Choosing N-representability conditions beyond P, Q and G: 9 electrons in 7 orbitals of the ozonide ion with its O2–O3 bond stretched to 3.40 Å

The ozonide ion (O₃⁻, SMILES [O]O[O-], with its heavy atoms numbered from the left), with its O2–O3 bond stretched from 1.33 to 3.40 Å. It lies in the xy plane. Bond lengths in Å: O1–O2 1.33. We keep 9 electrons in 7 delocalized ROHF/cc-pVDZ orbitals of the doublet, named by their main parts, and freeze the other 16. Filled in the mean field: 1 = s(O2) + σ(O1–O2), 2 = s(O2) − σ(O1–O2), 3 = πz(O1–O2), 4 = p(O2). Half filled: 5 = πz*(O1–O2). Empty: 6 = p(O3), 7 = σ*(O1–O2).

H = Σ h_pq E_pq + ½ Σ (pq|rs)(E_pq E_rs − δ_qr E_ps), where E_pq = a_p†a_q + b_p†b_q, and a and b annihilate up and down electrons. Our bounds are for this finite model, defined by these rounded integrals, with h_pq = h_qp, (pq|rs) = (qp|rs) = (rs|pq) and all others zero. Repulsion integrals under 6 were replaced by their mean field. All energies are in millihartree.
h11 = −5821, h22 = −5007, h33 = −4512, h44 = −4955, h55 = −4054, h66 = −1234, h77 = −4444, h12 = 2, h17 = 555, h26 = −60, h27 = −359, h35 = 645, h46 = −333
(11|11) = 750, (11|22) = 656, (11|33) = 604, (11|44) = 699, (11|55) = 548, (11|66) = 159, (11|77) = 689, (22|22) = 674, (22|33) = 554, (22|44) = 620, (22|55) = 532, (22|66) = 160, (22|77) = 642, (33|33) = 564, (33|44) = 551, (33|55) = 549, (33|66) = 150, (33|77) = 586, (44|44) = 767, (44|55) = 484, (44|66) = 172, (44|77) = 593, (55|55) = 591, (55|66) = 143, (55|77) = 592, (66|66) = 791, (66|77) = 150, (77|77) = 743
(12|12) = 152, (13|13) = 90, (14|14) = 124, (15|15) = 48, (17|17) = 122, (23|23) = 35, (24|24) = 47, (25|25) = 35, (27|27) = 164, (34|34) = 23, (35|35) = 199, (37|37) = 28, (45|45) = 16, (46|46) = 9, (47|47) = 30, (57|57) = 31
(11|12) = −20, (11|17) = −116, (11|26) = 8, (11|27) = 57, (11|35) = −120, (11|46) = 50, (22|12) = 24, (22|17) = −16, (22|26) = 9, (22|27) = 48, (22|35) = −77, (22|46) = 42, (33|12) = −19, (33|17) = −51, (33|26) = 7, (33|35) = −43, (33|46) = 37, (44|12) = 76, (44|17) = −121, (44|26) = 8, (44|27) = 117, (44|35) = −169, (44|46) = 55, (55|12) = −48, (55|26) = 7, (55|27) = −57, (55|35) = 48, (55|46) = 31, (66|12) = 11, (66|14) = 14, (66|24) = 9, (66|26) = −7, (66|27) = 13, (66|35) = −16, (66|46) = −47, (66|67) = 7, (77|12) = −87, (77|17) = −49, (77|26) = 8, (77|27) = −35, (77|35) = −6, (77|46) = 41
(12|17) = −6, (12|27) = 118, (12|35) = −107, (12|46) = 6, (13|15) = −52, (13|23) = 12, (13|25) = −42, (13|37) = −17, (13|57) = 33, (14|16) = 11, (14|24) = 50, (14|47) = −39, (15|23) = −28, (15|25) = 19, (15|37) = 23, (17|27) = −76, (17|35) = 92, (17|46) = −11, (23|25) = −11, (23|37) = −7, (23|57) = −17, (25|37) = −10, (25|57) = −15, (27|35) = −139, (27|46) = 10, (34|45) = −19, (35|46) = −15

How cheaply can we bound the energy E of the lowest doublet to within 2? The variational 2-RDM (two-electron reduced density matrix) lower bound, or bootstrap, is a semidefinite program. Its unknowns are the one- and two-body moments (expectation values), and it minimizes ⟨H⟩ under conditions that the true state meets. The moments that it finds, the minimizer, need not be those of any state. They can be taken real, and averaged over spin rotations and the changes of orbitals' signs that leave H unchanged. For an open shell, averaging over rotations makes the program smaller but the bound weaker. We start with the sum rules ⟨N⟩ = 9, ⟨E_pq N⟩ = 9⟨E_pq⟩ and ⟨S²⟩ = ¾, and with ⟨O†O⟩ ≥ 0 for every O that removes two electrons (the P condition), adds two (Q) or moves one (G). At each step we try further conditions, going on to larger ones, up to a limit, if none gains much. We shortlist them by their results, and from that list keep the cheapest that meets the target, or else the cheapest that gains at least half as much as the best.

For orbital 1, say, α1 = a1†a1, β1 = b1†b1, α1′ = 1 − α1, n1 = E11, m1 = 2 − n1, q1 = n1 − 1, S1 is its spin, and z1, s1 and d1 project on zero, single and double occupation. A configuration lists the number of electrons in each orbital. The upper bound comes from a truncated configuration-interaction (CI) trial state, here CI in the configurations 2222100, 2112201, 2022102, 1212201, 1122102, 2212200, 2221110, 2211210, 0222102, 2122101, 2202102 and 2220102, at −24227.76. Its main configurations, with their weights rounded down, are 2222100 96.0%, 2112201 1.9%, 2022102 0.69%, 1212201 0.36%, 1122102 0.23%, 2212200 0.21%. We build several such states with the help of full CI, which is affordable here, and pick one with a small error. Full CI also guides the search, by showing how much is left to gain. Numbers are computed in floating point unless they are called proved. Proved bounds are rounded outwards. Unproved energies and gains can be off by 1 in their last digit, as we round them so that they add up. Working uses the printed numbers, an expectation value given without working uses the unrounded moments, and a 0 may be a small number rounded.

Step 1. P, Q and G give −24238.06, which leaves a gap of 10.30. We show a few of the moments, rounded, in units of 10⁻⁴. We mostly pick ones that differ a lot from the trial state's, or that a test below depends on.
moment | meaning | trial state | minimizer
d7 | σ*(O1–O2) doubly occupied | 117 | 182
n6 | electrons in p(O3) | 15 | 546
q5 | excess electrons in πz*(O1–O2) | 265 | 0
S2·S7 | spin correlation of orbital 2 and σ*(O1–O2) | −140 | −166
S3·S7 | spin correlation of πz(O1–O2) and σ*(O1–O2) | 29 | 66
E53² | a pair from πz(O1–O2) to πz*(O1–O2) | 0 | −344
E72E53 | electrons from orbital 2 to σ*(O1–O2) and from πz(O1–O2) to πz*(O1–O2) | 1914 | 2242
Against the trial state, the minimizer changes the terms of H that move no electrons by +20.3. Among the others, it saves most on moving two electrons from orbital 2 and πz(O1–O2) to πz*(O1–O2) and σ*(O1–O2) (−9.5), then a pair from πz(O1–O2) to πz*(O1–O2) (−6.8), then an electron from πz(O1–O2) to πz*(O1–O2) (−5.8).

To find the numbered tests, we scan thousands of simple inequalities at the minimizer, and pick a few that it breaks, favouring short ones with a large estimated gain. For contrast, we sometimes add one that it meets.

(1) W = S2·S7 − S3·S7 vanishes unless σ*(O1–O2) has an unpaired electron. If only orbital 2 has one too, W ≥ −¾, and if only 3 has, W ≥ −¼. If both have, W is 0 in the quartet and ±½√3 in the doublets. So, rounding down, W ≥ −⅞ s7.
⟨⅞ s7 + S2·S7 − S3·S7⟩ = ⅞(210) + (−166) − 66 ≈ −48, which is impossible. The trial state gives 39.

(2) X = β1′ + β2′ + α7 − β7 takes integer values, so X(X − 1) ≥ 0.
⟨½X(X − 1)⟩ = ⟨β7 + β1′β2′ + β1′α7 − β1′β7 + β2′α7 − β2′β7 − α7β7⟩ = 287 + 6 + 37 − 52 + 118 − 229 − 182 = −15, which is impossible. The trial state gives 9.5. Mixing in 15/24.5 ≈ 61% of the trial state would repair it, so alone it can close at most that much of the gap.

Erdahl's T1 condition is ⟨O†O + OO†⟩ ≥ 0 for any sum O of products of three annihilators. The three-body terms cancel. T2 is like T1, but for products of a creator followed by two annihilators. Braces limit O to some orbitals. Three sets in braces give the orbitals for each of O's three factors. Doublet or quartet limits O to that spin. We can ask that a few orbitals have a positive reduced density matrix, with only the electron numbers and spins that the other orbitals can complete. Its higher moments are new unknowns, shared with any other condition on those orbitals.
A condition's cost is its number of Lagrange multipliers: one for an equation or inequality, and r(r + 1)/2 for each spin block with r rows, which makes 3724 for P, Q and G. Its least eigenvalue is that of its matrix at the current minimizer, in the moments' units, with a row for each distinct product of operators. Its gain is the rise in the bound when we add it and solve again. A density matrix has a row for each allowed state. Higher moments are chosen to make the least eigenvalue as large as possible, even where kept conditions share them.
To search for good orbitals for a type of condition, we estimate the gains of many choices, solve with up to three of the most promising, and list the best. Other candidates may just take the orbitals of a numbered test. In all we solve with 14 conditions, and list 8.
condition | cost | least eigenvalue | gain
(2) alone | 1 | – | 0.22
density matrix of {1,2,7} | 104 | −1.2 | 0.56
density matrix of {2,3,7} | 104 | −5.3 | 0.76
density matrix of {3,5,7} | 104 | −7.1 | 0.91
quartet T1 on {1,2,3,5,6,7} | 210 | −7.1 | 0.03
quartet T2 on {2,3,5,7} | 300 | −76 | 1.48
T1 on {1,2,5}{3,5,7}{1,2,3,5} | 616 | −109 | 2.64
T2 on {2,3,7}†{3,5}{2,5,7} | 681 | −101 | 1.81
We keep quartet T2 on {2,3,5,7}, and the gap falls to 8.82.

Step 2.
moment | meaning | trial state | minimizer
n6 | electrons in p(O3) | 15 | 414
n6n7 | electrons in p(O3) times electrons in σ*(O1–O2) | 0 | 494
q5n7 | excess electrons in πz*(O1–O2) times electrons in σ*(O1–O2) | 231 | −57
S2·S5 | spin correlation of orbital 2 and πz*(O1–O2) | −4 | 79
E72E53 | electrons from orbital 2 to σ*(O1–O2) and from πz(O1–O2) to πz*(O1–O2) | 1914 | 2145

(3) X = β5 + α7 − α1′ − α2′ takes integer values, so X(X − 1) ≥ 0.
⟨½X(X − 1)⟩ = ⟨α1′ + α2′ + α1′α2′ − α1′β5 − α1′α7 − α2′β5 − α2′α7 + β5α7⟩ = 55 + 218 + 5 − 33 − 55 − 140 − 218 + 122 = −46, which is impossible. The trial state gives 11.7. So alone it can close at most 46/57.7 ≈ 80% of the gap.

(4) This tests the spins and occupations of orbital 2, πz*(O1–O2) and σ*(O1–O2) with the T2 operators u = b1†a1b5, v = b2†a2b5 and w = b7†b5a7, writing (u,v) for ⟨u†v + vu†⟩.
(u,u) = ⟨α1β1′β5 + α1′β1β5′⟩ = ⟨α1′ − α1′β1′ − α1′β5 + β1′β5⟩ = 55 − 22 − 33 + 23 = 23
(v,v) = ⟨α2β2′β5 + α2′β2β5′⟩ = ⟨α2′ − α2′β2′ − α2′β5 + β2′β5⟩ = 218 − 89 − 140 + 88 = 77
(w,w) = ⟨β5α7β7′ + β5′α7′β7⟩ = ⟨β7 + β5α7 − β5β7 − α7β7⟩ = 289 + 122 − 138 − 165 = 108
(u,v) = ⟨−a1†b2†b1a2⟩ = −11
(u,w) = ⟨a1†b7†b1a7⟩ = 16
(v,w) = ⟨a2†b7†b2a7⟩ = 107
For O = u + v − w, (O,O) = 23 + 77 + 108 + 2(−11) − 2(16) − 2(107) = −60, which is impossible. The trial state gives 23.7.

T2′ extends T2 by letting each of its two squares add its own single annihilators, on any of the same orbitals, to O.
We solve with 15 conditions, and list 9.
condition | cost | least eigenvalue | gain
(3) alone | 1 | – | 0.36
(4) with any coefficients | 6 | −24 | 0.26
quartet T2 on {1,2,7} | 45 | −4.2 | 0.07
T1 on {7}{5,7}{1,2,3,7} | 61 | −104 | 0.75
T2′ on {2,7}†{3,5}{3,5} | 139 | −78 | 0.56
T2 on {1,2,7}†{5}{1,2,7} | 216 | −96 | 0.69
T1 on {2,3,5,7} | 220 | −81 | 0.83
T1 on {1,2,5}{3,5,7}{1,2,3,5} | 616 | −106 | 1.66
quartet T1 | 630 | 1.9 | 0.00
We keep T1 on {2,3,5,7}, and the gap falls to 7.99.

Step 3.
moment | meaning | trial state | minimizer
n6 | electrons in p(O3) | 15 | 307
m2n7 | holes in orbital 2 times electrons in σ*(O1–O2) | 526 | 632
m3n7 | holes in πz(O1–O2) times electrons in σ*(O1–O2) | 253 | 384
S4·S6 | spin correlation of p(O2) and p(O3) | −11 | −94
E72E53 | electrons from orbital 2 to σ*(O1–O2) and from πz(O1–O2) to πz*(O1–O2) | 1914 | 2076

(5) X = α1′ + α2′ + α3′ − α7 takes integer values, so X(X − 1) ≥ 0.
⟨½X(X − 1)⟩ = ⟨α7 + α1′α2′ + α1′α3′ − α1′α7 + α2′α3′ − α2′α7 − α3′α7⟩ = 279 + 5 + 8 − 60 + 47 − 208 − 85 = −14, which is impossible. The trial state gives 6.1. So alone it can close at most 14/20.1 ≈ 70% of the gap.

We solve with 23 conditions, and list 11.
condition | cost | least eigenvalue | gain
(5) alone | 1 | – | 0.11
density matrix of {2,5,7} | 104 | −2.7 | 0.27
T2 on {2,7}†{2,7}{3,5} | 172 | −32 | 0.27
quartet T1 on {1,2,3,5,6,7} | 210 | −15 | 0.15
T1 on {1,2,5}{3,5,7}{1,2,3,5} | 616 | −42 | 0.83
quartet T1 | 630 | −15 | 0.15
T1 on {1,2,7}{2,3,5,7}{2,3,5,7} | 650 | −47 | 1.25
T2′ on {1,2,7}†{2,7}{3,5} | 673 | −42 | 0.55
density matrix of {2,3,5,7} | 847 | −1.6 | 1.57
T1 on {1,2,3,5,7} | 875 | −47 | 1.30
T2 on {1,2,3,5,7}†{2,7}{1,2,3} | 1865 | −54 | 0.92
The last addition has raised the gain of quartet T1 from 0.00 to 0.15. We keep T1 on {1,2,5}{3,5,7}{1,2,3,5}, and the gap falls to 7.16.

Step 4.
moment | meaning | trial state | minimizer
n6 | electrons in p(O3) | 15 | 312
z4 | p(O2) empty | 4 | 21
S4·S6 | spin correlation of p(O2) and p(O3) | −11 | −106
E53 | an electron from πz(O1–O2) to πz*(O1–O2) | 444 | 432
E72E53 | electrons from orbital 2 to σ*(O1–O2) and from πz(O1–O2) to πz*(O1–O2) | 1914 | 2063
Against the trial state, the minimizer changes the terms of H that move no electrons by +15.5. Among the others, it saves most on moving two electrons from orbital 2 and πz(O1–O2) to πz*(O1–O2) and σ*(O1–O2) (−4.3), then an electron from πz(O1–O2) to πz*(O1–O2) (−3.0), then a pair from πz(O1–O2) to πz*(O1–O2) (−2.8).

(6) The spin of p(O3) can couple to p(O2) only while that holds one electron, and S4·S6 is −¾ in a singlet and ¼ in a triplet. So S4·S6 ≥ −¾ s4.
⟨¾ s4 + S4·S6⟩ = ¾(113) + (−106) = −21.25, which is impossible. The trial state gives 0.

(7) Let T = S1 + S4 + S6, the spin of orbital 1, p(O2) and p(O3), and X = s6 − s1 − s4. If just 6 is singly occupied, X = 1 and a spin is left over, so T² ≥ ¾. Otherwise X ≤ 0. So T² ≥ ¾X.
⟨T² − ¾X⟩ = ⟨(3/2) s1 + (3/2) s4 + 2 S1·S4 + 2 S1·S6 + 2 S4·S6⟩ = (3/2)(65) + (3/2)(113) + 2(−2) + 2(1) + 2(−106) = 53, so it holds. The trial state gives 91.

We solve with 27 conditions, and list 12. From a long list like this one we also drop some at random, but never the best of all.
condition | cost | least eigenvalue | gain
(6) alone | 1 | – | 0.06
(6) for every choice of orbitals | 42 | – | 0.06
density matrix of {1,4,6} | 104 | −0.99 | 0.10
quartet T1 on {1,2,3,5,6,7} | 210 | −1.0 | 0.01
T2 on {3,5,7}†{7}{1,2,3,5,7} | 456 | −12 | 0.18
density matrix of {2,3,5,7} | 847 | −1.4 | 1.31
T1 on {1,2,3,5,7} | 875 | −29 | 0.47
T2′ on {1,2,3,5,7}†{7}{1,2,3,5,7} | 1750 | −24 | 1.10
quartet T2 on {1,2,5,7}†{1,3,5,6,7}{2,3,5,6,7} | 1830 | −24 | 1.10
T1 on {1,2,3,4,5,7} | 2695 | −40 | 1.18
all of T1 | 6958 | −48 | 1.52
T2′ on {1,2,3,5,7}†{1,2,7}{2,3,5,7} | 7140 | −89 | 2.51
We keep the density matrix of {2,3,5,7}, and the gap falls to 5.85.

Step 5. The unit is now 10⁻⁵.
moment | meaning | trial state | minimizer
n6 | electrons in p(O3) | 149 | 2722
m2n7 | holes in orbital 2 times electrons in σ*(O1–O2) | 5262 | 5967
m3n7 | holes in πz(O1–O2) times electrons in σ*(O1–O2) | 2528 | 3498
S4·S6 | spin correlation of p(O2) and p(O3) | −112 | −917
E53 | an electron from πz(O1–O2) to πz*(O1–O2) | 4438 | 4256

(8) X = α5 + α7 − α1′ − α2′ − α3′ takes integer values, so X(X − 1) ≥ 0.
⟨½X(X − 1)⟩ = ⟨α1′ + α2′ + α3′ + α1′α2′ + α1′α3′ − α1′α5 − α1′α7 + α2′α3′ − α2′α5 − α2′α7 − α3′α5 − α3′α7 + α5α7⟩ = 543 + 2063 + 1780 + 42 + 64 − 326 − 543 + 472 − 1546 − 1998 − 1699 − 763 + 1796 = −115, which is impossible. The trial state gives 19.1.

(9) W = 3 S4·S6 + S4·S5 vanishes unless p(O2) has an unpaired electron. If only orbital 6 has one too, W ≥ −9/4, and if only 5 has, W ≥ −¾. If both have, W is 1 in the quartet and −1 ± ½√7 in the doublets. So, rounding down, W ≥ −(19/8) s4.
⟨(19/8) s4 + 3 S4·S6 + S4·S5⟩ = (19/8)(947) + 3(−917) + (−62) ≈ −564, which is impossible. The trial state gives 17.5.

condition | cost | least eigenvalue | gain
(8) alone | 1 | – | 0.15
(9) alone | 1 | – | 0.05
quartet T1 | 630 | −31 | 0.03
all of T1 | 6958 | −405 | 1.10
T2′ on {1,2,3,5,7}†{1,2,7}{2,3,5,7} | 7140 | −324 | 1.62
T2′ on {1,2,3,5,7}†{2,3,5,7}{1,2,3,5,7} | 9790 | −390 | 1.87
We keep all of T1, and the gap falls to 4.75.

Step 6. The unit is now 10⁻⁴.
moment | meaning | trial state | minimizer
n6 | electrons in p(O3) | 15 | 214
S3·S4 | spin correlation of πz(O1–O2) and p(O2) | 0 | 8
S3·S6 | spin correlation of πz(O1–O2) and p(O3) | 0 | 6
S4·S6 | spin correlation of p(O2) and p(O3) | −11 | −65
E72E53 | electrons from orbital 2 to σ*(O1–O2) and from πz(O1–O2) to πz*(O1–O2) | 1914 | 2035

(10) Let T = S4 + S6, the spin of p(O2) and p(O3), and R = S − T. They must couple to spin ½, so T·S = ½(S² + T² − R²) is 0 if T² = 0, and otherwise has these ranges: T² = ¾, −¼ to ¾; T² = 2, −½ to 1. So T² − T·S ≥ 0.
⟨T·R⟩ = ⟨S1·S4 + S2·S4 + S3·S4 + S4·S5 + S4·S7 + S1·S6 + S2·S6 + S3·S6 + S5·S6 + S6·S7⟩ = −1 + 1 + 8 + 6 + 1 + 4 + 0 + 6 + 6 + 5 = 36
With T·S = T² + T·R, ⟨T² − T·S⟩ = ⟨−T·R⟩ = −36, which is impossible. The trial state gives 0.

We solve with 9 conditions, and list 6.
condition | cost | least eigenvalue | gain
(10) alone | 1 | – | 0.17
(10) for every choice of orbitals | 21 | – | 0.17
density matrix of {1,2,3,7} | 847 | −0.24 | 1.18
T1 on {1,2,3,4,5,6} | 2695 | 0.35 | 0.00
quartet T2 on {1,2,3,5,6,7}†{1,3,4,5,6,7}{2,3,4,5,6,7} | 8001 | −13 | 0.81
T2′ on {1,2,3,5,7} | 10455 | −37 | 1.46
We keep the density matrix of {1,2,3,7}, and the gap falls to 3.57.

Step 7.
moment | meaning | trial state | minimizer
m4 | holes in p(O2) | 23 | 121
n6 | electrons in p(O3) | 15 | 172
S4·S6 | spin correlation of p(O2) and p(O3) | −11 | −77
E53 | an electron from πz(O1–O2) to πz*(O1–O2) | 444 | 422
E72E53 | electrons from orbital 2 to σ*(O1–O2) and from πz(O1–O2) to πz*(O1–O2) | 1914 | 2004
Against the trial state, the minimizer changes the terms of H that move no electrons by +9.2. Among the others, it saves most on moving two electrons from orbital 2 and πz(O1–O2) to πz*(O1–O2) and σ*(O1–O2) (−2.5), then an electron from πz(O1–O2) to πz*(O1–O2) (−2.0), then two electrons from πz(O1–O2) and p(O2) to πz*(O1–O2) and p(O3) (−1.4).

We solve with 7 conditions, and list 6.
condition | cost | least eigenvalue | gain
quartet T1 | 630 | 0 | 0.00
density matrix of {1,2,4,6} | 847 | −0.11 | 0.08
quartet T2 on {1,2,5,7}†{1,3,4,5,6,7}{2,3,4,5,6,7} | 3570 | −3.9 | 0.07
T2′ on {1,2,3,5,7} | 10455 | −10 | 0.33
T2 on {1,2,3,4,5,6,7}†{2,3,5,7}{1,2,3,4,7} | 28504 | −16 | 0.84
all of T2 | 69874 | −28 | 1.57
We keep all of T2, and the gap falls to 2.00.

These seven additions cost 79662, and meet the target, to these digits. Leaving out each addition in turn would lose 0.00, 0.00, 0.00, 0.26, 0.01, 0.11 and 1.57. For comparison, P, Q and G would leave 5.94 with all of T1 at a cost of 6958, or 1.73 with all of T2′ at a cost of 74781.

For the member of the multiplet with Sz = S, which S₊ annihilates, instead of the average over rotations, P, Q and G alone would cost 10675 and leave an energy gap of 4.90.

For the conditions that we kept, the Lagrange multipliers write H as a constant plus terms with nonnegative expectation values (a sum-of-squares certificate, too long to print). Rounding them and the trial state, checking in exact arithmetic and rounding the result outwards proves −24229.77 ≤ E ≤ −24227.76. Strictly, that window is slightly wider than the target.
Evaluating the certificate in the trial state shows where the remaining gap is, rounded so as to add up: 0.06 in P, 0.11 in Q, 0.38 in G, 0.03 in the density matrix of {2,3,5,7}, 0.04 in all of T1, 0.03 in the density matrix of {1,2,3,7} and 1.35 in all of T2. The other conditions have under 0.01 each. Full CI gives −24228.95, so 1.19 of the gap is the trial state's own error.